Partition function of an Ising spin glass on the Pappus graph

Spins σ = ±1 on sites a to r have H = −ΣJσσ′ over 27 bonds.
J = 1: ar, bc, bi, cd, cn, de, ep, gl, ho, mr, no, op, pq, qr
J = −1: ab, af, dk, ef, fg, gh, hi, ij, jk, jq, kl, lm, mn
Bound ln Z at kT = 2.

Bounds are rounded outwards (lower ones down, upper ones up), and the gaps between them come from the printed numbers.

As a trial state, keep only the tree ab, bc, cn, de, dk, ef, ep, gl, hi, ho, jk, kl, lm, mn, mr, op, qr. Correlations multiply along it, with t = tanh(1/2) = 0.4621, so the other bonds' J⟨σσ⟩ are: af via bcnmlkde, −t⁹; ar via bcnm, t⁵; bi via cnmlkdepoh, −t¹¹; cd via nmlk, t⁵; fg via edkl, t⁵; gh via lkdepo, −t⁷; ij via hopedk, t⁷; jq via klmr, t⁵; no via mlkdep, t⁷; pq via edklmr, −t⁷. Gibbs–Bogoliubov adds (4t⁵ − t⁹ − t¹¹)/T to 18 ln 2 + 17 ln cosh(1/2), so ln Z ≥ 14.560. Retuning the tree's correlations gives 14.569, with kl moving most, to −0.53.

If a random tree contains each bond with probability ρ, then H is the mean of tree models with couplings J/ρ, and convexity bounds ln Z from above. With the two trees
ab, bc, cn, de, dk, ef, fg, hi, ho, ij, jk, jq, kl, mr, no, pq, qr
af, ar, bc, bi, cd, de, ef, ep, fg, gh, gl, jk, kl, lm, mn, op, qr
equally likely, ln Z ≤ 18 ln 2 + 10 ln cosh(1) + 7 ln cosh(1/2) ≤ 17.656. Over all 1,259,712 spanning trees, ρ is the effective resistance: 17/27 on every bond. That gives 17.354.

Any n sites can hold Σρ ≤ n − 1, and within that limit the best ρ evens out |J|/ρ. The densest part is the whole graph, with Σ|J| = 27 for 17 tree bonds. So ln Z ≤ 18 ln 2 + 17 ln cosh(27/34) ≤ 17.354, whatever the signs.

Splitting Z by the relative signs of some spins merges them into one, which feels the sum of their fields. Each line bounds one branch's ln Z with its own best ρ, after any constant ΣJσσ′/T among the merged spins.
a = c: field d − f + n + r; 17 ln 2 + 15 ln cosh(4/5) + ln cosh(1/2) ≤ 16.265
a = −c: field −2b − d − f − n + r; 17 ln 2 + ln cosh(1) + 15 ln cosh(5/6) ≤ 16.916
a = c = e: field 2d − 2f + n + p + r; 16 ln 2 + 2 ln cosh(1) + 12 ln cosh(5/6) + ln cosh(1/2) ≤ 15.837
a = c = −e: field n − p + r; 16 ln 2 + 12 ln cosh(3/4) + 3 ln cosh(1/2) ≤ 14.550
a = −c = e: field −2b − 2f − n + p + r; 16 ln 2 + 2 ln cosh(1) + 12 ln cosh(5/6) + ln cosh(1/2) ≤ 15.837
a = −c = −e: field −2b − 2d − n − p + r; 16 ln 2 + 2 ln cosh(1) + 12 ln cosh(5/6) + ln cosh(1/2) ≤ 15.837
a = c = e = m: field 2d − 2f − l + p + 2r; 15 ln 2 + 3 ln cosh(1) + 9 ln cosh(5/6) + 2 ln cosh(1/2) ≤ 14.758
a = c = e = −m: field 2d − 2f + l + 2n + p; 15 ln 2 + 3 ln cosh(1) + 9 ln cosh(5/6) + 2 ln cosh(1/2) ≤ 14.758
a = c = −e = m: field −l − p + 2r; 15 ln 2 + ln cosh(1) + 2 ln cosh(3/4) + 7 ln cosh(5/7) + 4 ln cosh(1/2) ≤ 13.480
a = c = −e = −m: field l + 2n − p; 15 ln 2 + ln cosh(1) + 2 ln cosh(3/4) + 7 ln cosh(5/7) + 4 ln cosh(1/2) ≤ 13.480
a = −c = e = m: field −2b − 2f − l − 2n + p + 2r; 15 ln 2 + 4 ln cosh(1) + 9 ln cosh(8/9) + ln cosh(1/2) ≤ 15.420
a = −c = e = −m: field −2b − 2f + l + p; 15 ln 2 + 2 ln cosh(1) + 9 ln cosh(7/9) + 3 ln cosh(1/2) ≤ 14.111
a = −c = −e = m: field −2b − 2d − l − 2n − p + 2r; 15 ln 2 + 4 ln cosh(1) + 9 ln cosh(8/9) + ln cosh(1/2) ≤ 15.420
a = −c = −e = −m: field −2b − 2d + l − p; 15 ln 2 + 2 ln cosh(1) + 9 ln cosh(7/9) + 3 ln cosh(1/2) ≤ 14.111
The table sums Z over these branches and those of further splits, giving each its own retuned tree for the lower bound. The spins are picked greedily for the upper bound, in an untimed search. Gaps are relative to ln Z − 18 ln 2, which by enumeration is 3.185.
spins merged | ln Z ≥ | ln Z ≤ | gap | time
ac | 14.683 | 17.336 | 83% | 0.2 s
ace | 14.945 | 17.024 | 65% | 0.4 s
acem | 15.160 | 16.771 | 51% | 0.6 s
acemo | 15.305 | 16.628 | 42% | 1 s
acemog | 15.486 | 16.190 | 22% | 1 s
acemogq | 15.526 | 16.153 | 20% | 3 s
acemogqi | 15.620 | 15.856 | 7.4% | 3 s

Of 18 rings of 6 bonds, 12 are frustrated. Enumeration gives the levels −19 (×20), −17 (×156), −15 (×620), −13 (×1796), … and ln Z = 15.662. Bethe's choice ρ = 1 gives 15.720. At other temperatures, without branching, ln Z is bounded as follows.
T | tree ≥ | exact | reweighted ≤
8 | 12.60 | 12.69 | 12.81
4 | 13.00 | 13.31 | 13.79
1 | 21.44 | 23.08 | 28.39
1/2 | 39.61 | 41.14 | 54.73